Weighted cluster bounds for the attractive Hubbard model on a chain with hexagons and five sites per cell at n = 4/5

Spin-½ electrons move on an infinite one-dimensional lattice with sites A, B, C, D and E in each cell. Each cell's bonds, with the far end's cell offset in brackets, are of three types:
  α: A–C, B–D
  β: A–E, B–E
  γ: A–A(1), B–B(1)
Coordination numbers are 4 for A and B, 1 for C and D, and 2 for E.

  H = −Σ_bonds t T_ij + Σ_sites U d_i,

with T_ij = Σ_σ (c†_iσ c_jσ + h.c.), n_i = n_i↑ + n_i↓ and d_i = n_i↑ n_i↓. Here t = 1 and U = −2. There are n = 4/5 electrons per site, or 4 per cell, and e is the ground-state energy per site. How well do clusters of 2 to 8 sites, and stars, bound e from below?

Bounds are rounded outwards (lower ones down, upper ones up), and levels are rounded down unless marked “about”. Unless stated otherwise, gaps and percentages come from the printed numbers.

Single bonds. Sharing each site's terms equally among its bonds writes H − μ Σ n_i, with μ = −2, as a sum of two-site operators h.
  α, 2 per cell (1 = A, 2 = C): h = −T_12 − 0.5 d_1 − 2 d_2 + 0.5 n_1 + 2 n_2. With N = 0 to 4 electrons the lowest levels are 0, 0, −0.4421, 1.5 and 2.5.
  β, 2 per cell (1 = A, 2 = E): h = −T_12 − 0.5 d_1 − d_2 + 0.5 n_1 + n_2. The levels are 0, 0.75 − 0.25√17 ≥ −0.2808, −0.9320, 0.5 and 1.5.
  γ, 2 per cell (1 = A, 2 = A): h = −T_12 − 0.5(d_1 + d_2) + 0.5(n_1 + n_2). The levels are 0, −0.5, 0.75 − 0.25√65 ≥ −1.2656, 0 and 1.
A cell has ⟨Σ n_i⟩ = 4, so e ≥ [2 × (−0.4421) + 2 × (−0.932) + 2 × (−1.2656) − 2 × 4]/5 ≥ −2.6559.

Stars. Give each site its own terms, with μ = −1.2, and half of each of its bonds. Its neighbours then enter through a single orbital 2, with hopping ½√(Σt²).
  A and B: Σt² = 4 × 1², so h = −T_12 − 2 d_1 + 1.2 n_1, with lowest levels 0, 0.6 − 0.2√34 ≥ −0.5662, −1.3774, 0.8 − 0.2√29 ≥ −0.2771 and 0.4 for N = 0 to 4.
  C and D: Σt² = 1², so h = −0.5 T_12 − 2 d_1 + 1.2 n_1, with lowest levels 0, 0.6 − 0.1√61 ≥ −0.1811, −0.4621, 0.8 − 0.1√41 ≥ 0.1596 and 0.4 for N = 0 to 4.
  E: Σt² = 2 × 1², so h = −√0.5 T_12 − 2 d_1 + 1.2 n_1, with lowest levels 0, 0.6 − 0.1√86 ≥ −0.3274, −0.8262, 0.8 − 0.1√66 ≥ −0.0125 and 0.4 for N = 0 to 4.
So e ≥ [2 × (−1.3774) + 2 × (−0.4621) − 0.8262 − 1.2 × 4]/5 ≥ −1.8611.

Upper bounds come from trial states. Uncorrelated sites, filled at random so as to minimize just the on-site terms, have energy −0.8. A BCS state (on-site pair amplitudes up to 0.29) gives e ≤ −1.5991. Matrix-product states of bond dimension 16, 40 and 100 give e ≤ −1.5864, −1.6306 and −1.6427. A gap is the distance from a lower bound to −1.6427, relative to the energy −0.8 + 1.6427 = 0.8427 gained over the uncorrelated sites.

Anderson's clusters. Averaging a ground state over the lattice's symmetries keeps its energy and gives equivalent terms equal means. The equivalent sites are A ~ B and C ~ D. So if a cluster operator h has the same total coefficient, for each type of term, as one cell of H − μ Σ n_i, then 5e − 4μ = ⟨h⟩, which is at least the lowest level λ of h over all sectors of particle number and Sᶻ. Each bound has its own best μ, and a cluster's means refer to a mixture of the lowest states of h with the right density. Several clusters (I, II, …) may share h, and then their λ add. In equal sharing, each of them counts once for every symmetric copy that it has per cell. The table gives the lower bound on e when each total is shared equally, and when the shares are optimized. Sites are named by position, so B1 is site B of cell 1.
row | sites | shape | bonds | largest sector | equal weights | optimized | gap | seconds
(a) | A0 C0 E0; A0 C0 A1 | path; path | 1α 1β; 1α 1γ | 9 | −2.2738 | −2.2611 | 73% | <0.1
(b) | A0 C0 E0 A1 | star | 1α 1β 1γ | 36 | −1.8997 | −1.8566 | 25% | <0.1
(c) | A0 B0 C0 E0 A1 | tree | 1α 2β 1γ | 100 | −2.0204 | −1.8492 | 25% | 0.2
(d) | A0 A1 C1 E1 A2 | star | 1α 1β 2γ | 100 | −1.8153 | −1.7297 | 10% | 0.1
(e) | A0 B0 C0 D0 E0 A1 | tree | 2α 2β 1γ | 400 | −1.9958 | −1.8480 | 24% | 0.4
(f) | A0 A1 B1 C1 E1 A2 | tree | 1α 2β 2γ | 400 | −1.8905 | −1.7096 | 7.9% | 0.3
(g) | A0 B0 C0 E0 A1 B1 E1 | 6-ring, one dangling site | 1α 4β 2γ | 1225 | −1.9856 | −1.8373 | 23% | 2
(h) | A0 A1 B1 C1 D1 E1 A2 | tree | 2α 2β 2γ | 1225 | −1.8306 | −1.7052 | 7.4% | 2
(i) | A0 B0 C0 D0 E0 A1 B1 E1 | 6-ring, two dangling sites | 2α 4β 2γ | 4900 | −1.8651 | −1.8170 | 21% | 7
(j) | A0 A1 C1 E1 A2 C2 E2 A3 | tree | 2α 2β 3γ | 4900 | −1.7935 | −1.7148 | 8.6% | 8
With equal weights (c), (e), (f), (g), (h) and (i) each lose to some smaller cluster. Optimized, (d) with 5 sites beats every equal-weight row. At equal size, optimized (h) beats (g) and (j) beats (i) despite having fewer bonds.

Number the sites as listed, from 1. Row (a) has bonds α 12, β 13 in I and α 12, γ 13 in II. Its optimized weights, at μ = −1.02, round to
  h on I = −0.85 T_12 − 2 T_13 − 1.15 d_1 − 1.16 d_2 − 2 d_3 + 0.74 n_1 + 0.59 n_2 + 1.02 n_3.
  h on II = −1.15 T_12 − 2 T_13 − 2.9 d_1 + 0.05 d_3 − 2.84 d_2 + 1.47 n_1 − 0.17 n_3 + 1.45 n_2.
With 0, 1, 2, … electrons the lowest levels are about 0.00, −1.33, −3.384, −2.94, −3.374, −1.14, 0.39 on I; 0.00, −1.65, −3.845, −3.12, −3.841, −1.69, −0.19 on II. The proved minima give e ≥ [−3.3840 − 3.8446 − 1.02 × 4]/5 ≥ −2.2618. A separate certificate, not shown, has less rounded coefficients, and its own minima over all particle numbers give −2.2611.

Row (d) has bonds α 23, β 24, γ 12 25. Its optimized weights, at μ = −1, round to
  h = −2 T_23 − 2 T_24 − 2(T_12 + T_25)/2 − 4 d_2 − 4 d_3 − 2 d_4 + 2 n_2 + 2 n_3 + n_4.
The levels are about 0.00, −1.72, −4.648, −4.648, −4.648, −4.648, −4.648, −4.648, −4.648, −1.72, 0.00. The proved minimum gives e ≥ [−4.6485 − 1 × 4]/5 = −1.7297.

Row (f) has bonds α 24, β 25 35, γ 12 26. Its optimized weights, at μ = −1, round to
  h = −2 T_24 − 1.82 T_25 − 0.18 T_35 − 2(T_12 + T_26)/2 − 4.19 d_2 + 0.19 d_3 − 4 d_4 − 2 d_5 + 2.09 n_2 − 0.09 n_3 + 2 n_4 + n_5.
The levels are about 0.00, −1.58, −4.40, −4.528, −4.548, −4.548, −4.548, −4.548, −4.548, −4.526, −4.39, −1.58, 0.00. The proved minimum gives e ≥ [−4.5485 − 1 × 4]/5 = −1.7097. A separate certificate with less rounded coefficients gives −1.7096.

Row (h) has bonds α 24 35, β 26 36, γ 12 27. In its certificate, at μ = −1, h is the sum over rows of the coefficient times the average of the operators.
operators | equal share | mean at equal shares (uncertified) | optimized coefficient, rounded
T_ij on α bonds, total −2:
  T_24 | 1/2 | 0.91 | −1.91
  T_35 | 1/2 | 1.41 | −0.09
T_ij on β bonds, total −2:
  T_26 | 1/2 | 0.80 | −1.72
  T_36 | 1/2 | 1.21 | −0.28
d_i on A and B, total −4:
  d_1, d_7 | 1/2 | 0.24 | 0
  d_2 | 1/4 | 0.30 | −4
  d_3 | 1/4 | 0.34 | 0
d_i on C and D, total −4:
  d_4 | 1/2 | 0.26 | −3.89
  d_5 | 1/2 | 0.26 | −0.11
n_i on A and B, total 2:
  n_1, n_7 | 1/2 | 0.70 | 0
  n_2 | 1/4 | 1.05 | 1.98
  n_3 | 1/4 | 1.06 | 0.02
n_i on C and D, total 2:
  n_4 | 1/2 | 0.67 | 1.95
  n_5 | 1/2 | 0.79 | 0.05
The terms that leave no choice add −2(T_12 + T_27)/2 − 2 d_6 + n_6.
The levels are about 0.00, −1.54, −4.26, −4.37, −4.525, −4.525, −4.529, −4.529, −4.529, −4.529, −4.529, −4.36, −4.22, −1.53, 0.00. The proved minimum gives e ≥ [−4.5293 − 1 × 4]/5 ≥ −1.7059. A separate certificate with less rounded coefficients gives −1.7052. Equal weights let ⟨T_35⟩ exceed ⟨T_24⟩ by 0.50, and the optimum brings both to about 1.06.

Reweighting (h) gains 0.1254, or 67% of its gap at equal weights. By the unrounded bounds of separate runs, reweighting only T_ij gives 39% of that gain, only n_i gives 3% and only d_i gives 1%. Reweighting all but T_ij gives 37%, all but n_i gives 43% and all but d_i gives 43%.

The gap 0.0625 of (h) splits among the terms of H by the difference of their uncertified means:
term | coefficient per site | mean in the bound | in the best trial state | part of the gap
T_ij on α bonds | −0.4 | 1.0637 | 1.2428 | −0.072
T_ij on β bonds | −0.4 | 1.1271 | 1.0280 | 0.040
T_ij on γ bonds | −0.4 | 0.8075 | 0.6198 | 0.075
d_i on A and B | −0.8 | 0.3366 | 0.3359 | 0.001
d_i on C and D | −0.8 | 0.1756 | 0.1894 | −0.011
d_i on E | −0.4 | 0.2400 | 0.1655 | 0.030

Result: −1.7052 ≤ e ≤ −1.6427, a gap of 7.4%. The lower bound comes from the separate certificate for row (h). The best mean-field energy found, −1.5991, is too high by 0.0436 to 0.1061.